Raising a lower bound with T1 and T2 operators, a few at a time: one C–C σ bond and one C–O σ bond of glycolonitrile with its O–C2 bond stretched to 1.65 Å

Glycolonitrile (C₂H₃NO, SMILES OCC#N, with its heavy atoms numbered from the left), with its O–C2 bond stretched from 1.41 to 1.65 Å. Bond lengths in Å: C2–C3 1.45. We keep 4 electrons in 4 localized RHF/6-31G orbitals, and freeze the other 26. Filled in the mean field: 1 = σ(C2–C3), 2 = σ(O–C2). Empty: 3 = σ*(O–C2), 4 = σ*(C2–C3).

Let a_p and b_p remove an up and a down electron from orbital p, and E_pq = a_p†a_q + b_p†b_q. Then H = Σ h_pq E_pq + ½ Σ (pq|rs) (E_pq E_rs − δ_qr E_ps) is defined by these rounded integrals, with h_pq = h_qp and (pq|rs) = (qp|rs) = (rs|pq). Any others are set to zero. That can drop small repulsion integrals, apart from their mean field, which we add to h. With that and the rounding, this H is only a model of the active space. Energies are in millihartree.
h11 = −2307, h22 = −2089, h33 = −1532, h44 = −1281, h12 = −97, h13 = 44, h14 = −105, h23 = 104, h24 = −43, h34 = 59
(11|11) = 713, (11|22) = 355, (11|33) = 411, (11|44) = 658, (22|22) = 664, (22|33) = 607, (22|44) = 384, (33|33) = 618, (33|44) = 452, (44|44) = 664
(12|12) = 11, (13|13) = 19, (14|14) = 153, (23|23) = 183, (24|24) = 14, (34|34) = 28
(11|12) = 5, (11|13) = 4, (11|14) = −25, (11|23) = −97, (11|24) = 29, (11|34) = −12, (22|12) = 17, (22|13) = −29, (22|14) = 70, (22|23) = 77, (22|24) = −2, (22|34) = −19, (33|12) = 14, (33|13) = −20, (33|14) = 94, (33|23) = 11, (33|34) = −8, (44|12) = 5, (44|13) = 3, (44|14) = 10, (44|23) = −111, (44|24) = 21, (44|34) = −3
(12|13) = −13, (12|14) = 12, (12|23) = −9, (12|24) = 9, (12|34) = −14, (13|14) = −8, (13|23) = −2, (13|24) = −12, (13|34) = 20, (14|23) = −38, (14|24) = −5, (14|34) = 7, (23|24) = −12, (23|34) = −8, (24|34) = −17

E₀ is the lowest energy of this finite-basis H for 4 electrons with total spin 0. ⟨H⟩ is linear in the moments γ_pq = ⟨E_pq⟩ and Γ(pq|rs) = ⟨E_pq E_rs⟩ − δ_qr γ_ps, the spin-free one- and two-electron reduced density matrices (RDMs). As H is real, we can take the state to be real, with γ_pq = γ_qp and Γ(pq|rs) = Γ(rs|pq) = Γ(qp|sr). Minimizing ⟨H⟩ over all values of the moments that meet a chosen set of necessary conditions is a semidefinite program, and gives a lower bound (the variational 2-RDM method, or bootstrap).

Our operators are the excitations E_pq, the triplet excitations M_pq = √6 b_p†a_q, the singlet pairs S_pq = b_q a_p + b_p a_q, the triplet pairs T_pq = √6 a_q a_p, the hole pairs S† and T†, and c_p = √2 a_p and c†. The square roots only clear fractions. Averaging a state over all directions of its spin leaves γ and Γ unchanged, so we always do so, for trial states too. Then γ and Γ determine the averages of our operators' products, through ⟨a_p†a_q⟩ = γ_pq/2, ⟨a_p†b_r†b_s a_q⟩ = [2Γ(pq|rs) + Γ(ps|rq)]/6 and ⟨a_p†a_r†a_s a_q⟩ = [Γ(pq|rs) − Γ(ps|rq)]/6, and the same with a and b exchanged.

The N-representability conditions that we impose are:
- Sum rules, two for the number of electrons and one for the total spin: Σ γ_pp = 4, Σ_r Γ(pq|rr) = 3γ_pq and Σ_r Γ(pr|rq) = 0.
- The square O†O has ⟨O†O⟩ ≥ 0 for every real combination O of the operators in a chosen basis, so that their moment matrix ⟨A†B⟩ is positive semidefinite. It has a block for each type of operator, and the constant 1 counts as type E. Complete blocks give the P (S, T), Q (S†, T†) and G (E, M) conditions.

For a cubic operator O, the three-body terms cancel in the anticommutator {O†, O} = O†O + OO†, which we take as its square. So ⟨{O†, O}⟩ ≥ 0 is one more condition on the same moments (Erdahl). Cubic operators in the basis get blocks of their own, with entries ⟨{A†, B}⟩. The blocks Ec and Ma hold the products E_pq c_r (spin 1/2) and M_pq a_r (spin 3/2), and if complete they give the T2 condition. Sc and Ta hold S_pq c_r (spin 1/2) and T_pq a_r (spin 3/2), and give T1. Not all are independent, as S_pq c_r + S_qr c_p + S_rp c_q = 0. As in the T2′ condition, block Ec can also take linear operators L′ and L″, through ⟨(O + L′)†(O + L′) + (O + L″)(O + L″)†⟩ ≥ 0.

This H is small enough to diagonalize, so we do that first. To make a trial state, we take the main kets of the exact lowest state, and optimize and round their amplitudes. This trial state, which we don't normalize, gives an upper bound. In its kets, pq creates the singlet pair a_p†b_q† + a_q†b_p†, and pp creates a_p†b_p†.
ψ = 1000|11 22⟩ − 142|11 33⟩ − 72|22 44⟩ − 12|11 23⟩ + 11|33 44⟩ − 10|12 34⟩ + 8|11 34⟩ + 8|14 23⟩ − 8|22 33⟩ − 7|12 33⟩ − 5|11 44⟩ − 4|12 44⟩ + 4|22 34⟩ + 3|13 22⟩ + 2|14 33⟩ + 2|24 33⟩
Its energy is U ≈ −6056.473, and its correlation energy, counted from its first ket, is 39. The orbitals hold 1.99, 1.96, 0.04 and 0.01 electrons. By the gap we mean U minus the lower bound, and by a gain or loss a rise or fall of the lower bound. We also use E₀ to judge our progress and decide when to stop.

We start with every linear and quadratic operator in the basis. The bound is then −6057.327.

At each step we look for single operators or small groups that would rule out the current minimizer, and shortlist them, mainly by cheap estimates that use ψ. We try each candidate by solving again, and keep the one that raises the bound most per operator. Those that we show or work through are picked afterwards: the winner, and a sample that favours large gains and violations. Choices are made before rounding, and ties or very near ties are broken arbitrarily. Gains, losses and computed bounds follow from the rounded gaps, so a very small gain or loss shows as zero. Moments, matrix entries, weights and other diagnostics are each rounded from unrounded values, so they can disagree in the last digits, or show as zero when small. Numbers are computed in floating point unless they are called proved. Proved bounds are rounded outwards, and the windows between them come from the printed numbers, as do percentages. By the minimizer we mean the optimal moments, taken near their analytic centre if they aren't unique.

If a square averages to −v at the minimizer, forcing it up to zero should raise the bound by about kv²/2, where k is its stiffness. A new operator often gains more than that, since it allows other squares too. One extra solve gives the stiffness of every square: 1/k = gᵀ(∇²Φ)⁻¹g, where g is the gradient of that average with respect to the independent moments, and Φ = −μ Σ log det is the interior-point solver's barrier, summed over the blocks and scalar inequalities, at the central path's point with μ = gap/200.

Step 1. The gap is 0.854. We try 23 candidates, and show 7.
add | lowest eigenvector of the enlarged matrix | eigenvalue −v | eigenvector's square in ψ | k | kv²/2 | gain
M11a4, M12a3, M21a3 | 0.7 M11a4 + 0.7 M12a3 + 0.2 M21a3 | −0.0038 | 0.00076 | 87000 | 0.63 | 0.488
M12a4, M21a4, M22a3 | 0.7 M22a3 + 0.7 M21a4 + 0.2 M12a4 | −0.0038 | 0.00076 | 88000 | 0.64 | 0.497
M32a3, M41a3 | M32a3 + 0.1 M41a3 | −0.0023 | 0.0010 | 62000 | 0.16 | 0.172
S11c3, S12c4, S22c3 | 0.7 S22c3 + 0.7 S12c4 − 0.2 S11c3 | −0.0044 | 0.0010 | 33000 | 0.32 | 0.268
S11c3, S22c3, S24c1 | 0.8 S22c3 − 0.6 S24c1 − 0.1 S11c3 | −0.0034 | 0.00089 | 58000 | 0.34 | 0.189
S11c4, S12c3, S22c4 | 0.7 S11c4 + 0.7 S12c3 − 0.2 S22c4 | −0.0044 | 0.0011 | 35000 | 0.34 | 0.262
S24c1 | S24c1 | −0.00078 | 0.00018 | 98000 | 0.030 | 0.018
We keep M12a4, M21a4 and M22a3.

The dual solution is a certificate: it writes ⟨H⟩ as the bound plus nonnegative terms, such as weighted squares. A term's slack is its value in ψ, so the slacks add up to the gap and show where the bound, or ψ, falls short. In a tight certificate, an operator's square can therefore have a large weight only if the operator nearly annihilates ψ. A certificate's split into squares isn't unique, so squares that we quote in different places can come from different splits.

Step 2. The gap is 0.357. We try 31 candidates, and show 7.
Terms with most slack, taking at most one from each block: the square of E22 + 0.98 E33 + 0.9 E23 − 2.01 + … with weight 217 has 0.11; the square of M22a3 + 0.8 M21a4 + 0.15 M12a4 with weight 129 has 0.039; the square of S34 + 0.77 S23 − 0.72 S14 − 0.65 S33 + … with weight 15 has 0.025.
The minimizer has Γ(33|44) = 0.0034 (0.0016 in ψ). For A = M21a4 and B = M43a4,
⟨{A†, A}⟩ = 3γ22 − 2Γ(11|22) + Γ(11|44) − Γ(12|21) − Γ(14|41) − 2Γ(22|44) − Γ(24|42) = 0.0003
⟨{A†, B}⟩ = −Γ(12|43) − 2Γ(13|42) = −0.00095, ⟨{B†, B}⟩ = 3γ44 − Γ(33|44) − 2Γ(34|43) − 3Γ(44|44) = 0.0004
So O = A + B has ⟨{O†, O}⟩ = −0.0012, against 0.00062 in ψ.
Adding M43a4 would give the enlarged matrix the lowest eigenvalue −0.00075, whose eigenvector's square has stiffness 11000, which suggests a gain of 0.003. It gains 0.002.
Other candidates:
add | eigenvector | −v | in ψ | k | kv²/2 | gain
M21a2 | 0.8 M22a3 − 0.6 M21a2 − 0.2 M21a4 + 0.07 M12a4 | −0.00089 | 0.00050 | 13000 | 0.005 | 0.005
M23a4 | 0.7 M21a4 + 0.7 M22a3 + 0.1 M12a4 + 0.01 M23a4 | −0.00061 | 0.00048 | 100000 | 0.019 | 0.043
M31a2 | 0.8 M22a3 − 0.6 M21a4 + 0.07 M12a4 − 0.011 M31a2 | −0.00050 | 0.00061 | 110000 | 0.014 | 0.014
M32a4 | 0.7 M21a4 + 0.7 M22a3 + 0.1 M12a4 + 0.07 M32a4 | −0.00067 | 0.00049 | 100000 | 0.022 | 0.051
M33a4 | 0.7 M21a4 − 0.5 M33a4 + 0.5 M22a3 + 0.08 M12a4 | −0.00059 | 0.00027 | 77000 | 0.013 | 0.025
S13c4, S22c4 | S13c4 − 0.05 S22c4 | −0.00095 | 0.00044 | 49000 | 0.022 | 0.016
We keep M32a4, which takes two electrons from σ(O–C2) and σ*(C2–C3) and puts one into σ*(O–C2).

Step 3. The gap is 0.306. We try 28 candidates, and show 7.
For A = M22a3, B = M11a3 and C = M21a4,
⟨{A†, A}⟩ = 3γ22 − 3Γ(22|22) − Γ(22|33) − 2Γ(23|32) = 0.0022
⟨{A†, B}⟩ = −Γ(11|22) − 2Γ(12|21) = −0.00377, ⟨{B†, B}⟩ = 3γ11 − 3Γ(11|11) − Γ(11|33) − 2Γ(13|31) = 0.0055
⟨{A†, C}⟩ = Γ(12|43) − Γ(13|42) = 0.00049, ⟨{B†, C}⟩ = −2Γ(12|43) − Γ(13|42) = −0.0015, ⟨{C†, C}⟩ = 3γ22 − 2Γ(11|22) + Γ(11|44) − Γ(12|21) − Γ(14|41) − 2Γ(22|44) − Γ(24|42) = 0.0005
So O = A + 0.8B + 0.8C has ⟨{O†, O}⟩ = −0.0011, against 0.00028 in ψ.
Adding M11a3 would give eigenvalue −0.00059 and stiffness 34000, so we expect 0.006. It gains 0.007.
Other candidates:
add | eigenvector | −v | in ψ | k | kv²/2 | gain
M11a2 | 0.7 M11a2 − 0.6 M21a4 − 0.4 M22a3 − 0.05 M12a4 + … | −0.00017 | 0.00045 | 28000 | <0.001 | 0.000
M21a2 | 0.7 M21a4 + 0.7 M21a2 − 0.2 M22a3 + 0.05 M32a4 + … | −0.00081 | 0.00015 | 22000 | 0.007 | 0.010
M31a2 | 0.8 M22a3 − 0.6 M21a4 + 0.07 M12a4 − 0.012 M31a2 + … | −0.00050 | 0.00058 | 130000 | 0.016 | 0.024
M41a2 | 0.9 M22a3 + 0.5 M21a4 + 0.1 M12a4 − 0.008 M41a2 + … | −0.00025 | 0.00016 | 490000 | 0.015 | 0.020
M43a4 | 0.8 M43a4 + 0.5 M21a4 + 0.4 M22a3 + … | −0.0012 | 0.00006 | 13000 | 0.009 | 0.007
S13c2, S13c4 | 0.8 S13c4 + 0.5 S13c2 | −0.00074 | 0.00013 | 33000 | 0.009 | 0.008
We keep M31a2, which takes two electrons from σ(C2–C3) and σ(O–C2) and puts one into σ*(O–C2).

Step 4. The gap is 0.282. We try 27 candidates, and show 8.
Slack in each block or other part of the certificate, leaving out any that rounds to zero: E 0.140, M 0.015, S 0.022, S† 0.013, T 0.013, T† 0.014, Ma 0.065.
(a) The minimizer has Γ(12|34) = 0.0133 (0.0114 in ψ; coefficient −28 in ⟨H⟩, counting every term with this moment). For A = M22a3, B = M12a4, C = M21a3 and D = M31a2,
⟨{A†, A}⟩ = 3γ22 − 3Γ(22|22) − Γ(22|33) − 2Γ(23|32) = 0.00196
⟨{A†, B}⟩ = −2Γ(12|34) − Γ(14|32) = −0.0154, ⟨{B†, B}⟩ = 3γ11 − 2Γ(11|22) − 2Γ(11|44) − Γ(12|21) − Γ(14|41) + Γ(22|44) − Γ(24|42) = 0.149
⟨{A†, C}⟩ = −3Γ(12|22) + Γ(12|33) − Γ(13|32) = 0.0032, ⟨{B†, C}⟩ = 0, ⟨{C†, C}⟩ = 3γ22 − 2Γ(11|22) + Γ(11|33) − Γ(12|21) − Γ(13|31) − 2Γ(22|33) − Γ(23|32) = 0.148
⟨{A†, D}⟩ = 3Γ(13|23) = 0.0430, ⟨{B†, D}⟩ = 3Γ(13|14) = 0.025, ⟨{C†, D}⟩ = −3Γ(23|23) = 0.837, ⟨{D†, D}⟩ = 3γ33 + Γ(11|22) − 2Γ(11|33) − Γ(12|21) − Γ(13|31) − 2Γ(22|33) − Γ(23|32) = 5.84
So O = A + 0.1B + 0.1C − 0.024D has ⟨{O†, O}⟩ = −0.00035, against 0.00020 in ψ.
Adding M21a3 would give eigenvalue −0.00044 and stiffness 380000, so we expect 0.037. It gains 0.053.
(b) The minimizer has Γ(12|43) = 0.00074 (0.00043 in ψ; coefficient −28 in ⟨H⟩). For A = M43a4 and B = M21a4,
⟨{A†, A}⟩ = 3γ44 − Γ(33|44) − 2Γ(34|43) − 3Γ(44|44) = 0.0004
⟨{A†, B}⟩ = −Γ(12|43) − 2Γ(13|42) = −0.00125, ⟨{B†, B}⟩ = 3γ22 − 2Γ(11|22) + Γ(11|44) − Γ(12|21) − Γ(14|41) − 2Γ(22|44) − Γ(24|42) = 0.0009
So O = A + 0.8B has ⟨{O†, O}⟩ = −0.0010, against 0.00049 in ψ.
Adding M43a4 would give eigenvalue −0.0010 and stiffness 17000, so we expect 0.009. It gains 0.012.
Gains from other candidates: M11a4 → 0.013; M21a2 → 0.011; M22a4 → 0.013; M42a4 → 0.002; S22c3 and S24c3 → 0.002; S24c1 → 0.001.
We keep M21a3, which takes two electrons from σ(C2–C3) and σ*(O–C2) and puts one into σ(O–C2).

Step 5. The gap is 0.229. We try 28 candidates, and show 10.
Terms with most slack: the square of E23 + 0.55 E22 + 0.53 E33 − 1.14 + … with weight 310 has 0.07; the square of M22a3 + 0.32 M21a4 + 0.12 M12a4 + 0.06 M21a3 + … with weight 227 has 0.035.
(a) For A = M21a4, B = M22a3, C = M12a4 and D = M41a2,
⟨{A†, A}⟩ = 3γ22 − 2Γ(11|22) + Γ(11|44) − Γ(12|21) − Γ(14|41) − 2Γ(22|44) − Γ(24|42) = 0.00096
⟨{A†, B}⟩ = Γ(12|43) − Γ(13|42) = 0.000435, ⟨{B†, B}⟩ = 3γ22 − 3Γ(22|22) − Γ(22|33) − 2Γ(23|32) = 0.00185
⟨{A†, C}⟩ = −3Γ(12|12) = −0.00869, ⟨{B†, C}⟩ = −2Γ(12|34) − Γ(14|32) = −0.01401, ⟨{C†, C}⟩ = 3γ11 − 2Γ(11|22) − 2Γ(11|44) − Γ(12|21) − Γ(14|41) + Γ(22|44) − Γ(24|42) = 0.148
⟨{A†, D}⟩ = −3Γ(24|24) = 0.0403, ⟨{B†, D}⟩ = 2Γ(13|24) + Γ(14|23) = 0.0683, ⟨{C†, D}⟩ = 3Γ(14|14) = −0.427, ⟨{D†, D}⟩ = 3γ44 + Γ(11|22) − 2Γ(11|44) − Γ(12|21) − Γ(14|41) − 2Γ(22|44) − Γ(24|42) = 5.84
So O = A + B + 0.12C − 0.01D has ⟨{O†, O}⟩ = −0.00020, against 0.00018 in ψ.
Adding M41a2 would give eigenvalue −0.00018 and stiffness 580000, so we expect 0.009. It gains 0.031.
(b) The minimizer has Γ(11|24) = −0.005 (0.000 in ψ; coefficient 58 in ⟨H⟩) and Γ(12|41) = 0.0023 (0.0000 in ψ; coefficient 24 in ⟨H⟩). For A = M21a2, B = M21a4 and C = M32a4,
⟨{A†, A}⟩ = 3γ22 − Γ(11|22) − 2Γ(12|21) − 3Γ(22|22) = 0.0009
⟨{A†, B}⟩ = Γ(11|24) − Γ(12|41) − 3Γ(22|24) = −0.0014, ⟨{B†, B}⟩ = 3γ22 − 2Γ(11|22) + Γ(11|44) − Γ(12|21) − Γ(14|41) − 2Γ(22|44) − Γ(24|42) = 0.0010
⟨{A†, C}⟩ = Γ(12|34) + 2Γ(14|32) = −0.010, ⟨{B†, C}⟩ = −3Γ(12|32) = −0.003, ⟨{C†, C}⟩ = 3γ33 − 2Γ(22|33) + Γ(22|44) − Γ(23|32) − Γ(24|42) − 2Γ(33|44) − Γ(34|43) = 0.15
So O = A + 0.8B + 0.1C has ⟨{O†, O}⟩ = −0.0017, against 0.00085 in ψ.
Adding M21a2 would give eigenvalue −0.0016 and stiffness 19000, so we expect 0.024. It gains 0.023.
Gains from other candidates: M11a4 → 0.026; M12a3 → 0.017; M22a4 → 0.009; M31a4 → 0.007; M33a4, M41a3 and M42a4 → 0.022; M42a4 → 0.004; M43a4 → 0.009; S22c3 and S24c3 → 0.008.
We keep M41a2, which takes two electrons from σ(C2–C3) and σ(O–C2) and puts one into σ*(C2–C3).

Step 6. The gap is 0.198. We try 25 candidates, and show 10.
Slack by part: E 0.117, M 0.012, S 0.013, S† 0.025, T 0.009, T† 0.009, Ma 0.013.
(a) The minimizer has Γ(11|24) = −0.005 (0.000 in ψ; coefficient 58 in ⟨H⟩) and Γ(12|41) = 0.0023 (0.0000 in ψ; coefficient 24 in ⟨H⟩). For A = M21a2, B = M21a4 and C = M32a4,
⟨{A†, A}⟩ = 3γ22 − Γ(11|22) − 2Γ(12|21) − 3Γ(22|22) = 0.0012
⟨{A†, B}⟩ = Γ(11|24) − Γ(12|41) − 3Γ(22|24) = −0.0018, ⟨{B†, B}⟩ = 3γ22 − 2Γ(11|22) + Γ(11|44) − Γ(12|21) − Γ(14|41) − 2Γ(22|44) − Γ(24|42) = 0.0010
⟨{A†, C}⟩ = Γ(12|34) + 2Γ(14|32) = −0.010, ⟨{B†, C}⟩ = −3Γ(12|32) = −0.003, ⟨{C†, C}⟩ = 3γ33 − 2Γ(22|33) + Γ(22|44) − Γ(23|32) − Γ(24|42) − 2Γ(33|44) − Γ(34|43) = 0.15
So O = A + 0.9B + 0.1C has ⟨{O†, O}⟩ = −0.0023, against 0.00091 in ψ.
Adding M21a2 would give eigenvalue −0.0019 and stiffness 15000, so we expect 0.027. It gains 0.022.
(b) The minimizer has γ24 = −0.0025 (−0.0002 in ψ; coefficient −86 in ⟨H⟩). For A = S24c3 and B = S22c3,
⟨{A†, A}⟩ = 4 − 2γ22 − 2γ33 − 2γ44 + Γ(22|33) + 2Γ(22|44) + 2Γ(24|42) + Γ(33|44) = 0.0001
⟨{A†, B}⟩ = −4γ24 + 4Γ(22|24) + 2Γ(24|33) = 0.0016, ⟨{B†, B}⟩ = 8 − 8γ22 − 4γ33 + 4Γ(22|22) + 4Γ(22|33) = 0.0013
So O = A − 0.7B has ⟨{O†, O}⟩ = −0.0015, against 0.00078 in ψ.
Adding S22c3 and S24c3 would give eigenvalue −0.0010 and stiffness 13000, so we expect 0.007. They gain 0.007, though neither helps alone.
(c) The minimizer has Γ(23|34) = −0.0004 (0.0000 in ψ; coefficient −16 in ⟨H⟩) and Γ(33|33) = 0.0402 (0.0398 in ψ). For A = M21a4, B = M31a3 and C = M32a4,
⟨{A†, A}⟩ = 3γ22 − 2Γ(11|22) + Γ(11|44) − Γ(12|21) − Γ(14|41) − 2Γ(22|44) − Γ(24|42) = 0.0010
⟨{A†, B}⟩ = −2Γ(23|34) − Γ(24|33) = 0.00133, ⟨{B†, B}⟩ = 3γ33 − Γ(11|33) − 2Γ(13|31) − 3Γ(33|33) = 0.0052
⟨{A†, C}⟩ = −3Γ(12|32) = −0.0028, ⟨{B†, C}⟩ = Γ(12|34) − Γ(14|32) = 0.0236, ⟨{C†, C}⟩ = 3γ33 − 2Γ(22|33) + Γ(22|44) − Γ(23|32) − Γ(24|42) − 2Γ(33|44) − Γ(34|43) = 0.147
So O = A − 0.9B + 0.2C has ⟨{O†, O}⟩ = −0.00092, against 0.0017 in ψ.
Adding M31a3 would give eigenvalue −0.0010 and stiffness 15000, so we expect 0.008. It gains 0.014.
Gains from other candidates: M11a3 → 0.006; M11a4 → 0.006; M22a4 → 0.004; M32a3 and M33a4 → 0.029; M32a3, M33a4 and M41a3 → 0.035; M33a4 → 0.009; M42a4 → 0.005.
We keep M21a2, which takes two electrons from σ(C2–C3) and σ(O–C2) and puts one into σ(O–C2).

Step 7. The gap is 0.176. We try 23 candidates, and show 8.
(a) The minimizer has Γ(12|43) = 0.00073 (0.00043 in ψ; coefficient −28 in ⟨H⟩). For A = M12a3, B = M22a4, C = M12a4 and D = M41a2,
⟨{A†, A}⟩ = 3γ11 − 2Γ(11|22) − 2Γ(11|33) − Γ(12|21) − Γ(13|31) + Γ(22|33) − Γ(23|32) = 0.00095
⟨{A†, B}⟩ = −2Γ(12|43) − Γ(13|42) = −0.00177, ⟨{B†, B}⟩ = 3γ22 − 3Γ(22|22) − Γ(22|44) − 2Γ(24|42) = 0.0050
⟨{A†, C}⟩ = −2Γ(11|34) − Γ(13|41) + Γ(22|34) − Γ(23|42) = 0.0053, ⟨{B†, C}⟩ = 3γ12 − 3Γ(12|22) − 2Γ(12|44) − Γ(14|42) = 0.0039, ⟨{C†, C}⟩ = 3γ11 − 2Γ(11|22) − 2Γ(11|44) − Γ(12|21) − Γ(14|41) + Γ(22|44) − Γ(24|42) = 0.147
⟨{A†, D}⟩ = 3Γ(13|14) = 0.025, ⟨{B†, D}⟩ = 3Γ(14|24) = 0.025, ⟨{C†, D}⟩ = 3Γ(14|14) = −0.43, ⟨{D†, D}⟩ = 3γ44 + Γ(11|22) − 2Γ(11|44) − Γ(12|21) − Γ(14|41) − 2Γ(22|44) − Γ(24|42) = 5.84
So O = A + 0.4B − 0.1C − 0.01D has ⟨{O†, O}⟩ = −0.00054, against 0.00033 in ψ.
Adding M12a3 and M22a4 would give eigenvalue −0.0013 and stiffness 24000, so we expect 0.020. They gain 0.033, and separately they gain 0.011 and 0.009.
(b) The minimizer has Γ(12|43) = 0.00073 (0.00043 in ψ; coefficient −28 in ⟨H⟩) and Γ(24|42) = −0.0106 (−0.0111 in ψ; coefficient 14 in ⟨H⟩). For A = M21a4, B = M11a3 and C = M31a2,
⟨{A†, A}⟩ = 3γ22 − 2Γ(11|22) + Γ(11|44) − Γ(12|21) − Γ(14|41) − 2Γ(22|44) − Γ(24|42) = 0.00105
⟨{A†, B}⟩ = −2Γ(12|43) − Γ(13|42) = −0.00177, ⟨{B†, B}⟩ = 3γ11 − 3Γ(11|11) − Γ(11|33) − 2Γ(13|31) = 0.0044
⟨{A†, C}⟩ = −3Γ(23|24) = −0.048, ⟨{B†, C}⟩ = −3Γ(13|23) = −0.042, ⟨{C†, C}⟩ = 3γ33 + Γ(11|22) − 2Γ(11|33) − Γ(12|21) − Γ(13|31) − 2Γ(22|33) − Γ(23|32) = 5.84
So O = A + 0.5B + 0.01C has ⟨{O†, O}⟩ = −0.00042, against 0.00039 in ψ.
Adding M11a3 would give eigenvalue −0.00092 and stiffness 18000, so we expect 0.008. It gains 0.016.
Gains from other candidates: M11a4 → 0.006; M12a3 → 0.011; M22a4 → 0.009; M32a3 → 0.012; M43a4 → 0.016; S11c4 and S13c4 → 0.002.
We keep M12a3 and M22a4. The new certificate has M22a4 in the square of M22a4 + 0.84 M21a4 − 0.3 M21a3 − 0.13 M21a2 + …, with weight 40, and its cross terms with M22a4 supply −24 of the coefficient −28 of Γ(12|34) in ⟨H⟩.

Step 8. The gap is 0.143. We try 23 candidates.
Terms with most slack: the square of E23 + 0.67 E22 + 0.65 E33 − 1.4 + … with weight 213 has 0.057; the square of M22a3 + 0.39 M21a2 + 0.28 M22a4 − 0.17 M21a4 + … with weight 90 has 0.014.
As a check, we then solve for each operator not yet in block Ma, with these gains: M11a2 → 0.003; M11a3 → 0.005; M11a4 → 0.016; M13a4 → 0.004; M23a4 → 0.016; M31a3 → 0.007; M31a4 → 0.026; M32a3 → 0.022; M33a4 → 0.016; M41a3 → 0.003; M41a4 → 0.007; M42a3 → 0.005; M42a4 → 0.003; M43a4 → 0.005.
The best of these is also the best of our candidates. We keep M31a4, which takes two electrons from σ(C2–C3) and σ*(C2–C3) and puts one into σ*(O–C2). Since M31a4 takes an electron from the nearly empty σ*(C2–C3), and its adjoint puts an electron into the nearly full σ(C2–C3), both nearly annihilate ψ, and its square averages to only 0.0009 there. The new certificate has M31a4 in the square of M21a4 + 0.53 M21a2 + 0.53 M22a4 + 0.36 M31a4 + …, with weight 120, and its cross terms with M31a4 supply −171 of the coefficient −194 of Γ(11|23) in ⟨H⟩.

Step 9. The gap is 0.117. We try 22 candidates, and show 7.
Slack by part: E 0.060, M 0.013, S 0.010, S† 0.004, Ma 0.030.
add | eigenvector | −v | in ψ | k | kv²/2 | gain
M11a2 | 0.7 M12a3 + 0.5 M11a2 + 0.3 M31a4 + 0.3 M22a4 + … | −0.00051 | 0.00013 | 27000 | 0.004 | 0.006
M11a4 | 0.7 M11a4 − 0.4 M22a4 − 0.4 M21a2 − 0.3 M12a3 + … | −0.00020 | 0.000085 | 140000 | 0.003 | 0.011
M23a4 | 0.8 M22a4 + 0.3 M21a2 − 0.3 M21a4 − 0.018 M23a4 + … | −0.00031 | 0.000034 | 590000 | 0.028 | 0.028
M42a3 | 0.5 M12a3 − 0.5 M22a4 − 0.4 M22a3 − 0.4 M42a3 + … | −0.00017 | 0.00021 | 100000 | 0.001 | 0.004
M42a4 | 0.5 M22a4 + 0.5 M21a2 + 0.4 M31a4 + 0.2 M42a4 + … | −0.00015 | 0.000026 | 300000 | 0.003 | 0.011
M43a4 | 0.7 M43a4 − 0.4 M21a4 − 0.4 M31a4 − 0.3 M22a3 + … | −0.00017 | 0.00014 | 120000 | 0.002 | 0.011
S11c4, S13c4, S22c4 | 0.8 S13c4 + 0.6 S11c4 − 0.06 S22c4 | −0.00045 | 0.00027 | 13000 | 0.001 | 0.002
We keep M23a4, which takes two electrons from σ*(O–C2) and σ*(C2–C3) and puts one into σ(O–C2).

Step 10. The gap is 0.089. We try 23 candidates, and show 7.
add | eigenvector | −v | in ψ | k | kv²/2 | gain
M11a2 | 0.6 M12a3 + 0.6 M11a2 + 0.4 M31a4 + 0.3 M22a4 + … | −0.00043 | 0.00010 | 36000 | 0.003 | 0.005
M11a4 | 0.8 M11a4 − 0.3 M12a3 − 0.3 M31a4 + 0.2 M22a3 + … | −0.000079 | 0.00010 | 160000 | <0.001 | 0.003
M13a4 | 0.9 M21a4 + 0.5 M31a4 − 0.2 M21a2 − 0.005 M13a4 + … | −0.000058 | 0.000028 | 2200000 | 0.004 | 0.007
M32a3 | 0.5 M32a3 + 0.5 M22a4 + 0.5 M12a3 − 0.3 M31a4 + … | −0.00029 | 0.000062 | 69000 | 0.003 | 0.011
M41a4 | 0.9 M21a4 − 0.4 M41a4 + 0.2 M31a4 + 0.1 M21a2 + … | −0.00011 | 0.00012 | 66000 | <0.001 | 0.002
M42a3 | 0.6 M42a3 + 0.6 M22a4 + 0.5 M22a3 − 0.3 M12a3 + … | −0.00033 | 0.000084 | 58000 | 0.003 | 0.007
S11c4, S13c4, S22c4 | 0.8 S13c4 + 0.5 S11c4 − 0.05 S22c4 | −0.00035 | 0.00024 | 23000 | 0.001 | 0.002
We keep M32a3, which takes two electrons from σ(O–C2) and σ*(O–C2) and puts one into σ*(O–C2).

Step 11. The gap is 0.078. We try 23 candidates, and show 8.
Slack by part: E 0.035, M 0.010, S 0.010, S† 0.011, T 0.001, Ma 0.011.
Terms with most slack: the square of E14 − 0.16 E23 + 0.15 E33 − 0.23 + … with weight 572 has 0.035; the square of S34 + S44 + 0.52 S33 − 0.3 S23 + … with weight 35 has 0.008.
add | eigenvector | −v | in ψ | k | kv²/2 | gain
M11a2 | 0.6 M11a2 + 0.6 M12a3 + 0.5 M32a3 − 0.2 M22a3 + … | −0.00029 | 0.000011 | 58000 | 0.002 | 0.004
M11a4 | 0.9 M11a4 − 0.3 M12a3 + 0.2 M22a4 + 0.2 M32a3 + … | −0.000036 | 0.000035 | 1100000 | 0.001 | 0.004
M31a3 | 0.6 M22a4 + 0.5 M12a3 + 0.4 M21a2 + 0.2 M31a3 + … | −0.000014 | 0.000024 | 4600000 | <0.001 | 0.001
M33a4 | 0.9 M33a4 + 0.2 M12a3 − 0.2 M32a3 + 0.1 M21a3 + … | −0.000050 | 0.000058 | 730000 | 0.001 | 0.004
M41a3 | 0.8 M32a3 + 0.4 M22a4 − 0.3 M22a3 + 0.06 M41a3 + … | −0.000083 | 0.000031 | 780000 | 0.003 | 0.007
M41a4, M43a4 | 0.8 M43a4 + 0.4 M41a4 − 0.3 M31a4 + 0.3 M32a3 + … | −0.00026 | 0.00010 | 49000 | 0.002 | 0.009
M42a3 | 0.7 M22a4 + 0.6 M42a3 − 0.3 M12a3 + 0.2 M32a3 + … | −0.00032 | 0.000059 | 54000 | 0.003 | 0.004
M42a4 | 0.6 M32a3 + 0.6 M12a3 + 0.4 M42a4 − 0.2 M22a3 + … | −0.00017 | 0.000006 | 160000 | 0.002 | 0.004
We keep M41a3, which takes two electrons from σ(C2–C3) and σ*(O–C2) and puts one into σ*(C2–C3).

With 14 operators added, the bound is −6056.544 and the gap is 0.071. We stop here, because little is left to gain in this way.

To judge what completing one block would gain, we can add up kv²/2 over the negative eigenvectors that it would have at the last minimizer:
block | lowest eigenvalue | Σ kv²/2 | gain
Ec | −0.00083 | 0.048 | 0.053
Ma | −0.00055 | 0.008 | 0.025
Sc | −0.00057 | 0.008 | 0.025
Ta | 0 | 0 | 0.000
Completing every cubic block would leave a gap of 0.018.

The sum-of-squares certificate for the conditions that we chose, rounded to rational numbers and verified in exact arithmetic, proves E₀ ≥ −6056.545. These are some of its main squares:
weight | operator | slack
573 | E14 − 0.17 E23 + 0.14 E33 − 0.21 + … | 0.033
179 | S22† + 0.21 S12† + 0.14 S33† + 0.11 S11† + … | 0.005
175 | M21a4 + 0.31 M22a3 + 0.16 M32a3 + 0.15 M12a3 + … | 0.002
144 | M21a2 + 0.11 M32a4 + 0.09 M22a3 + 0.08 M32a3 + … | 0.003
108 | M22a4 − 0.25 M21a3 + 0.14 M31a4 − 0.07 M22a3 + … | 0.001
95 | M22a3 − M32a3 + 0.52 M31a4 + 0.08 M12a4 + … | 0.003
To see why S22† and S33† go together, note that S22†|11 33⟩ = S33†|11 22⟩. These kets have amplitudes −142 and 1000 in ψ, so they cancel in S22† + 0.14 S33†. Its square averages to 0.00065 in ψ, against 0.080 for S22† alone.
Since M21a4 takes an electron from the nearly empty σ*(C2–C3), and its adjoint puts an electron into the nearly full σ(C2–C3), both nearly annihilate ψ, and its square averages to only 0.0010 there.

With the trial state, we have proved −6056.545 ≤ E₀ ≤ −6056.473, a window of 0.072, or 0.18% of ψ's correlation energy. Our earlier diagonalization gave E₀ ≈ −6056.492, so the lower bound is off by 0.053 and the upper by 0.019.